A sum of squares for the XY model on a ring of seven sites

Each site has a spin ½ with Pauli matrices X, Y, Z, and a string is a product of these. Enclose the lowest eigenvalue E₀ of
  H = −X₁X₂ − X₁X₇ − X₂X₃ − X₃X₄ − X₄X₅ − X₅X₆ − X₆X₇ + Y₁Y₂ + Y₁Y₇ + Y₂Y₃ + Y₃Y₄ + Y₄Y₅ + Y₅Y₆ + Y₆Y₇

Bounds are rounded outwards (lower ones down, upper ones up). Unless stated otherwise, percentages come from the rounded numbers as printed.

Giving each term its own lowest eigenvalue, E₀ ≥ −14. The aim is to write the energy as a constant plus squares A†A, whose means cannot be negative. H is unchanged by the site permutations (1 2 3 4 5 6 7) and (1 2)(3 7)(4 6). Average the ground state over the group that these generate, and write ≃ between operators that then have equal means. Then H ≃ −7X₁X₂ + 7Y₁Y₂. In A†A, two strings with real coefficients leave a cross term only if they commute, and a relative factor i reverses that. Take
  A₁ = 2 + 6Y₁Y₂ − 3Y₃Y₄ + iY₁Z₂X₃ − iY₃Z₄X₅ + 3iZ₁Y₂X₇
    A₁†A₁ = 60 + 24Y₁Y₂ − 12Y₃Y₄ − 36Y₁Y₂Y₃Y₄ − 12X₂X₃ − 36X₁X₇ − 6Y₁Z₂Z₃Y₄ − 6X₄X₅ + 6X₁X₂X₃X₇ − 6Z₁Y₂Y₃Z₄X₅X₇ ≃ 60 + 12Y₁Y₂ − 36Y₁Y₂Y₃Y₄ − 54X₁X₂ − 6Y₁Z₂Z₃Y₄ + 6X₁X₂X₃X₄ − 6X₁Z₂Y₃Y₄Z₅X₆
  A₂ = 7 − 5X₆X₇ + 2Y₁Y₇ + 3Y₅Y₆ − iX₂Z₃Y₄ + iY₃Z₄X₅ − iY₅Z₆X₇
    A₂†A₂ = 90 − 64X₆X₇ + 28Y₁Y₇ + 52Y₅Y₆ + 12Y₁Y₅Y₆Y₇ − 4Y₁Y₅Z₆Z₇ + 6Y₃Z₄Z₅Y₆ − 2X₂X₃X₄X₅ + 2X₂Z₃Y₄Y₅Z₆X₇ ≃ 90 − 64X₁X₂ + 80Y₁Y₂ + 12Y₁Y₂Y₃Y₄ + 2Y₁Z₂Z₃Y₄ − 2X₁X₂X₃X₄ + 2X₁Z₂Y₃Y₄Z₅X₆
Let W = A₁†A₁ + 3A₂†A₂, and compare it with the energy term by term:
operator | coefficient in W | in 36H
X₁X₂ | −54 + 3·(−64) = −246 | −252
Y₁Y₂ | 12 + 3·80 = 252 | 252
Y₁Y₂Y₃Y₄ | −36 + 3·12 = 0 | 0
Y₁Z₂Z₃Y₄ | −6 + 3·2 = 0 | 0
X₁X₂X₃X₄ | 6 + 3·(−2) = 0 | 0
X₁Z₂Y₃Y₄Z₅X₆ | −6 + 3·2 = 0 | 0
1 | 60 + 3·90 = 330 | 0
So 36H ≃ W − 330 − 6X₁X₂. As ⟨W⟩ ≥ 0 and no string's mean exceeds 1 in size, E₀ ≥ (−330 − 6)/36 = −28/3 ≥ −9.3334.

For an upper bound, start from the uniform mixture with X₁X₂ = X₃X₄ = X₄X₅ = X₅X₆ = X₁X₇ = X₆X₇ = 1. With c = cos θ and s = sin θ, U = exp(iθG/2) has U†PU = cP + i·sPG if P anticommutes with G. Apply U in turn for
  G = X₅Z₆Y₇, c₁ = 15/17, s₁ = 8/17
  G = X₃Z₄Y₅, c₂ = 15/17, s₂ = 8/17
  G = X₁Z₂Y₃, c₃ = 15/17, s₃ = 8/17
  G = Y₁X₆Z₇, c₄ = 15/17, s₄ = 8/17
Only products of the fixed strings have nonzero means in the starting state, so ⟨X₁X₂⟩ = c₃c₄ = 225/289, ⟨X₁X₇⟩ = c₁ = 15/17, ⟨X₂X₃⟩ = ⟨X₄X₅⟩ = 1, ⟨X₃X₄⟩ = c₂c₃ = 225/289, ⟨X₅X₆⟩ = c₁c₂ = 225/289, ⟨X₆X₇⟩ = c₄ = 15/17, ⟨Y₁Y₂⟩ = ⟨Y₃Y₄⟩ = ⟨Y₅Y₆⟩ = 0, ⟨Y₁Y₇⟩ = −s₄ = −8/17, ⟨Y₂Y₃⟩ = −s₃ = −8/17, ⟨Y₄Y₅⟩ = −s₂ = −8/17, ⟨Y₆Y₇⟩ = −s₁ = −8/17. This gives ⟨H⟩ = −225/289 − 15/17 − 1 − 225/289 − 1 − 225/289 − 15/17 − 8/17 − 8/17 − 8/17 − 8/17 = −2307/289 ≤ −7.9826.

Hence −9.3334 ≤ E₀ ≤ −7.9826, a gap of 17% of the trial energy's depth below the spectrum's mean (at 0). Numerically (uncertified) E₀ ≈ −8.7626, so the upper bound has 58% of the slack. Of the unrounded lower bound's slack in the ground state, in shares rounded to add up, the squares in turn hold 40%, 53%, and the leftover terms 7%.